Anticommutation bounds for Ising bonds with mixed axes in a field on a 2×5 grid

With Pauli matrices X, Y, Z on 10 sites, H is the sum of
2XᵢXⱼ on i–j = 2–3, 2–7, 4–9, 8–9
ZᵢZⱼ on i–j = 1–6, 3–4, 3–8, 5–10, 7–8
2YᵢYⱼ on i–j = 1–2, 4–5, 6–7, 9–10
−Zᵢ on every site
Bound its lowest eigenvalue E₀.

Bounds, including those on the stars' eigenvalues, are rounded outwards (lower ones down, upper ones up). Percentages come from the printed bounds.

The 23 terms alone give E₀ ≥ −8×2 − 15×1 = −31. If strings P anticommute in pairs, (Σ cP)² = Σ c². Split H into such groups, and add up their minima:
  2X₂X₃ + 2Y₁Y₂ − Z₂ ≥ −3
  2X₂X₇ + 2Y₆Y₇ − Z₇ ≥ −3
  2X₄X₉ + Z₃Z₄ + 2Y₄Y₅ ≥ −3
  2X₈X₉ + 2Y₉Y₁₀ − Z₉ ≥ −3
  the 11 terms left, one by one, ≥ −11
So E₀ ≥ −4×3 − 11×1 ≥ −23.000.

Halving some terms between two groups does better:
  X₂X₃ + Y₁Y₂ − Z₂ ≥ −√3
  X₂X₃ − Z₃ ≥ −√2
  X₂X₇ + Z₇Z₈ + Y₆Y₇ ≥ −√3
  X₂X₇ + Y₆Y₇ − Z₇ ≥ −√3
  X₄X₉ + Z₃Z₄ + Y₄Y₅ ≥ −√3
  X₄X₉ + Y₄Y₅ − Z₄ ≥ −√3
  X₈X₉ + Z₃Z₈ ≥ −√2
  X₈X₉ + Y₉Y₁₀ − Z₉ ≥ −√3
  Z₁Z₆ + Y₁Y₂ ≥ −√2
  Y₉Y₁₀ − Z₁₀ ≥ −√2
  the 5 terms left, one by one, ≥ −5
So E₀ ≥ −6×√3 − 4×√2 − 5×1 ≥ −21.050.

Or split H into stars, each with the field on a site and half of each of its bonds. Their lowest eigenvalues are at least −1.803 for {1,5,6,10}, −2.45 for {2,9}, −2.237 for {3,8} and −2.062 for {4,7}, so E₀ ≥ −20.71.

From above, take a stabilizer state with Z₁ = Z₅ = Z₁₀ = +1 and X₂X₃ = X₄X₉ = X₈X₉ = Y₆Y₇ = −1. Then Z₅Z₁₀ = Z₅·Z₁₀ = +1 (frustrated). The other 15 terms average 0, as each anticommutes with one of these (X₂X₇ with Y₆Y₇, Z₁Z₆ with Y₆Y₇, Z₃Z₄ with X₂X₃, Z₃Z₈ with X₂X₃, Z₇Z₈ with X₈X₉, Y₁Y₂ with Z₁, Y₄Y₅ with Z₅, Y₉Y₁₀ with Z₁₀, …). So E₀ ≤ −4×2 − 3×1 + 1 = −10.

Diagonalization certifies −14.20952 ≤ E₀ ≤ −14.20951. Relative to that upper bound, the groups are 48% off, the stars 46% and the stabilizer state 30%. A moment bound minimizes ⟨H⟩ requiring only ⟨O†O⟩ ≥ 0, for O in the span of 1 and:
  the 30 single Paulis (50 moments after symmetry): E₀ ≥ −21.738, 53% off
  the 23 terms, knowing only which anticommute (Lovász): E₀ ≥ −20.149, 42% off
  the terms, with their true products (117 moments): E₀ ≥ −15.236, 7.2% off
  + all strings on a site or bond (526 moments, 0.2 s): E₀ ≥ −14.607, 2.8% off
  + products of touching terms (729 moments, 0.4 s): E₀ ≥ −14.365, 1.1% off
  + products of any two terms (2774 moments, 15 s): E₀ ≥ −14.2189, 0.066% off

Uncertified means of each type of term:
term | Lovász | last relaxation | a ground state
XX | −0.604 | −0.597 | −0.601
ZZ | −0.761 | −0.045 | −0.020
YY | −0.489 | −0.627 | −0.623
Z | 0.760 | 0.420 | 0.431